The best order of 9 unequal ions in a linear harmonic trap

9 classical particles move on the x axis: 5 of kind A (charge q = 1, trap energy 0.5x² − 0.1x) and 4 of kind B (charge q = 2, trap energy x² + 0.2x). A pair at distance r adds qq′/r. Find the order in the ground state, and enclose its energy E₀.

Bounds, including the cost of other orders, are rounded outwards (lower ones down, upper ones up), and the closest rival's energy down and its slack up. Percentages come from the printed bounds.

In a fixed order each pair energy is convex in x′ − x, so it lies above its tangent at trial positions, a constant force qq′/r². The particles then decouple. With G the net force on one from the others and the linear term, minimizing kx²/2 − Gx, where k = q, gives E ≥ E_trial − Σ (kx − G)²/(2k) for that whole order. Take BBBBAAAAA at −2.79, −1.71, −0.77, 0.11, 0.82, 1.37, 1.94, 2.57, 3.31. For each later particle, a row gives the distance, the pair energy and the force on that particle.
B₁ | 1.08, 3.7037, 3.429 | 2.02, 1.9802, 0.98 | 2.9, 1.3793, 0.476 | 3.61, 0.554, 0.153 | 4.16, 0.4808, 0.116 | 4.73, 0.4228, 0.089 | 5.36, 0.3731, 0.07 | 6.1, 0.3279, 0.054
B₂ | 0.94, 4.2553, 4.527 | 1.82, 2.1978, 1.208 | 2.53, 0.7905, 0.312 | 3.08, 0.6494, 0.211 | 3.65, 0.5479, 0.15 | 4.28, 0.4673, 0.109 | 5.02, 0.3984, 0.079
B₃ | 0.88, 4.5455, 5.165 | 1.59, 1.2579, 0.791 | 2.14, 0.9346, 0.437 | 2.71, 0.738, 0.272 | 3.34, 0.5988, 0.179 | 4.08, 0.4902, 0.12
B₄ | 0.71, 2.8169, 3.967 | 1.26, 1.5873, 1.26 | 1.83, 1.0929, 0.597 | 2.46, 0.813, 0.33 | 3.2, 0.625, 0.195
A₅ | 0.55, 1.8182, 3.306 | 1.12, 0.8929, 0.797 | 1.75, 0.5714, 0.327 | 2.49, 0.4016, 0.161
A₆ | 0.57, 1.7544, 3.078 | 1.2, 0.8333, 0.694 | 1.94, 0.5155, 0.266
A₇ | 0.63, 1.5873, 2.52 | 1.37, 0.7299, 0.533
A₈ | 0.74, 1.3514, 1.826
particle | G | kx | slack
B₁ | −5.567 | −5.58 | 4.2×10⁻⁵
B₂ | −3.367 | −3.42 | 0.00070
B₃ | −1.657 | −1.54 | 0.0034
B₄ | 0.3 | 0.22 | 0.0016
A₅ | 0.732 | 0.82 | 0.0039
A₆ | 1.392 | 1.37 | 0.00024
A₇ | 2.03 | 1.94 | 0.0041
A₈ | 2.503 | 2.57 | 0.0022
A₉ | 3.334 | 3.31 | 0.00029
The rows' pair energies sum to 9.2218 + 9.3066 + 8.565 + 6.9351 + 3.6841 + 3.1032 + 2.3172 + 1.3514, and the trap adds 21.2172. The minimum for BBBBAAAAA is therefore in [65.685, 65.702].

trial for BBBBAAAAA | lower | upper | gap/E₀
equal spacing 0.8 from −2.7, matched to the equilibrium | 53 | 69 | 24%
equilibrium rounded to 0.1 | 62.5 | 65.8 | 5.0%
equilibrium rounded to 0.01 | 65.685 | 65.702 | 0.026%
equilibrium rounded to 0.001 | 65.70066 | 65.70080 | 0.00021%

The closest rival, BBBABAAAA, taken at −2.79, −1.71, −0.79, −0.07, 0.62, 1.34, 1.92, 2.55, 3.3, has the unbalanced forces 0.005, −0.114, 0.224, −0.148, −0.003, −0.022, 0.058, 0.017, −0.017, so it can't go below its energy less its slack, 65.874 − 0.029 = 65.845. Certifying all 126 orders at their equilibria, in interval arithmetic, took 0.3 s. The table has the lowest 14 and the highest two.
rank | order | spacings | E, at least
1 | BBBBAAAAA | 1.08, 0.93, 0.88, 0.71, 0.55, 0.57, 0.62, 0.74 | 65.70078
2 | BBBABAAAA | 1.08, 0.93, 0.71, 0.69, 0.72, 0.58, 0.63, 0.75 | 65.873
3 | ABBBBAAAA | 0.96, 0.97, 0.90, 0.88, 0.73, 0.59, 0.63, 0.75 | 65.974
4 | BBABBAAAA | 1.07, 0.75, 0.71, 0.87, 0.73, 0.59, 0.63, 0.75 | 66.007
5 | BABBBAAAA | 0.87, 0.77, 0.89, 0.88, 0.73, 0.59, 0.63, 0.75 | 66.063
6 | BBBAABAAA | 1.08, 0.93, 0.70, 0.54, 0.69, 0.76, 0.64, 0.75 | 66.144
7 | ABBBABAAA | 0.96, 0.97, 0.90, 0.71, 0.70, 0.76, 0.64, 0.75 | 66.204
8 | BBABABAAA | 1.07, 0.75, 0.70, 0.70, 0.70, 0.76, 0.64, 0.75 | 66.243
9 | BABBABAAA | 0.87, 0.76, 0.89, 0.71, 0.70, 0.76, 0.64, 0.75 | 66.295
10 | ABBABBAAA | 0.96, 0.97, 0.72, 0.70, 0.89, 0.77, 0.65, 0.76 | 66.381
11 | BBAABBAAA | 1.07, 0.74, 0.54, 0.68, 0.88, 0.77, 0.64, 0.76 | 66.460
12 | BABABBAAA | 0.87, 0.76, 0.71, 0.69, 0.88, 0.77, 0.65, 0.76 | 66.476
13 | ABABBBAAA | 0.95, 0.78, 0.72, 0.88, 0.89, 0.77, 0.65, 0.76 | 66.487
14 | BBBAAABAA | 1.08, 0.92, 0.70, 0.53, 0.53, 0.70, 0.83, 0.77 | 66.500
125 | BAAAAABBB | 0.84, 0.57, 0.53, 0.51, 0.51, 0.66, 0.90, 1.06 | 69.49
126 | AAAAABBBB | 0.73, 0.61, 0.56, 0.53, 0.67, 0.86, 0.92, 1.07 | 69.68
The first equilibrium's energy is at most 65.70079. So 65.70078 ≤ E₀ ≤ 65.70079, and the ground state is BBBBAAAAA. Any other order costs at least 0.17 more, about 0.26% of E₀.